Ground-state bootstrap of three planar rotors with chiral coupling

The angles φⱼ have period 2π, and nⱼ = −i ∂/∂φⱼ has no cut-off. H = n₁² + n₂² + n₃² + V, with
  V = 3 sin(φ₁ − φ₃) + 3 sin(φ₂ − φ₃) − cos 3φ₁ − cos 3φ₂ − cos 3φ₃.
Bound the ground energy E₀ on both sides.

Bounds are rounded outwards (lower ones down, upper ones up). Gaps and growth factors come from the printed numbers.

The ground state is invariant under (φ₁, φ₂) → (φ₂, φ₁). For an angle θ, write i[H, θ] = 2κm with [θ, m] = i, and V′ = i[m, V]. The stationarity of m sin tθ is the recursion 2κt⟨m cos tθ m⟩ = ⟨V′ sin tθ⟩ − ½κt³⟨cos tθ⟩. For instance, at t = 1:
  θ = 3φ₁: κ = 9, m = (1/3)n₁, V′ = cos(φ₁ − φ₃) + sin 3φ₁
    ⟨m cos θ m⟩ = (1 − 9⟨cos 3φ₁⟩ + ⟨sin(2φ₁ + φ₃)⟩ + ⟨sin(4φ₁ − φ₃)⟩ − ⟨cos 6φ₁⟩)/36
  θ = φ₁ − φ₃: κ = 2, m = 0.5n₁ − 0.5n₃, V′ = 3 cos(φ₁ − φ₃) + 1.5 cos(φ₂ − φ₃) + 1.5 sin 3φ₁ − 1.5 sin 3φ₃
    ⟨m cos θ m⟩ = (−4⟨cos(φ₁ − φ₃)⟩ + 3⟨sin(φ₁ − φ₂)⟩ + 3⟨cos(2φ₁ + φ₃)⟩ + 3⟨cos(φ₁ + 2φ₃)⟩ + 6⟨sin(2φ₁ − 2φ₃)⟩ + 3⟨sin(φ₁ + φ₂ − 2φ₃)⟩ − 3⟨cos(4φ₁ − φ₃)⟩ − 3⟨cos(φ₁ − 4φ₃)⟩)/16
  θ = 3φ₃: κ = 9, m = (1/3)n₃, V′ = −cos(φ₁ − φ₃) − cos(φ₂ − φ₃) + sin 3φ₃
    ⟨m cos θ m⟩ = (1 − ⟨sin(φ₁ + 2φ₃)⟩ − ⟨sin(φ₂ + 2φ₃)⟩ − 9⟨cos 3φ₃⟩ + ⟨sin(φ₁ − 4φ₃)⟩ + ⟨sin(φ₂ − 4φ₃)⟩ − ⟨cos 6φ₃⟩)/36

For a real periodic F, H is the local energy ε = (H exp F)/exp F plus a positive form in the operators ∂ⱼ − ∂ⱼF. Take
  F = −0.55 sin(φ₁ − φ₃) − 0.55 sin(φ₂ − φ₃) + 0.1 cos 3φ₁ + 0.1 cos 3φ₂ + 0.08 cos 3φ₃
  ∂₁F = −0.55 cos(φ₁ − φ₃) − 0.3 sin 3φ₁
  ∂₂F = −0.55 cos(φ₂ − φ₃) − 0.3 sin 3φ₂
  ∂₃F = 0.55 cos(φ₁ − φ₃) + 0.55 cos(φ₂ − φ₃) − 0.24 sin 3φ₃
  ε = −0.7238 + 1.9 sin(φ₁ − φ₃) − 0.3025 cos(φ₁ − φ₂) + 1.9 sin(φ₂ − φ₃) − 0.1 cos 3φ₁ − 0.165 sin(2φ₁ + φ₃) + 0.132 sin(φ₁ + 2φ₃) − 0.1 cos 3φ₂ − 0.165 sin(2φ₂ + φ₃) + 0.132 sin(φ₂ + 2φ₃) − 0.28 cos 3φ₃ − 0.3025 cos(2φ₁ − 2φ₃) − 0.3025 cos(φ₁ + φ₂ − 2φ₃) − 0.3025 cos(2φ₂ − 2φ₃) − 0.165 sin(4φ₁ − φ₃) − 0.132 sin(φ₁ − 4φ₃) − 0.165 sin(4φ₂ − φ₃) − 0.132 sin(φ₂ − 4φ₃) + 0.045 cos 6φ₁ + 0.045 cos 6φ₂ + 0.0288 cos 6φ₃
A sum of squares proves ε ≥ −4.6, so E₀ ≥ −4.6.

At level L, an operator O combines products of up to L of V's exponentials, and of up to L − 1 with one nⱼ. Every state has ⟨O†O⟩ ≥ 0, and the ground state is stationary and has ⟨O†[H, O]⟩ ≥ 0 too. The least and greatest ⟨H⟩ that they allow bound E₀, by exactly checked semidefinite duals. The gap is from the lower bound to the best trial energy, relative to the energy gained from V, −E₀ ≈ 3.14.

L | operators | lower, from ⟨O†O⟩ alone | lower | upper | gap | seconds
1 | 14 | −4.22 | −3.73 | none | 0.19 | 0.1
2 | 94 | −3.168 | −3.156 | 3.17 | 0.0054 | 72

Trial states give E₀ ≤ −2.70 (a product state) and E₀ ≤ −3.139 (all |nⱼ| ≤ 9). With constraints left out at level 2:

restriction | lower | distance from the best trial energy grows by
only multiples of one term's angle | −3.207 | ×4.0
no new operator uses 3φ₁ or 3φ₂ | −3.213 | ×4.4
no new operator uses 3φ₃ | −3.190 | ×3.0

The constraints bound other means too. The last two columns are uncertified.

mean of | certified at level 2, with ⟨H⟩ ≤ the trial energy | an optimum of ⟨O†O⟩ ≥ 0 at level 1 | product state
sin(φ₁ − φ₃) | [−0.735, −0.711] | −0.75 | −0.70
cos 3φ₁ | [0.129, 0.168] | 0.38 | 0.21

Second-order perturbation theory gives −4.67, which is provably too low. The harmonic approximation min V + ½Σω, with min V ≈ −8.594 and ω ≈ 4.09, 4.82, 5.79, gives −1.244, which is provably too high.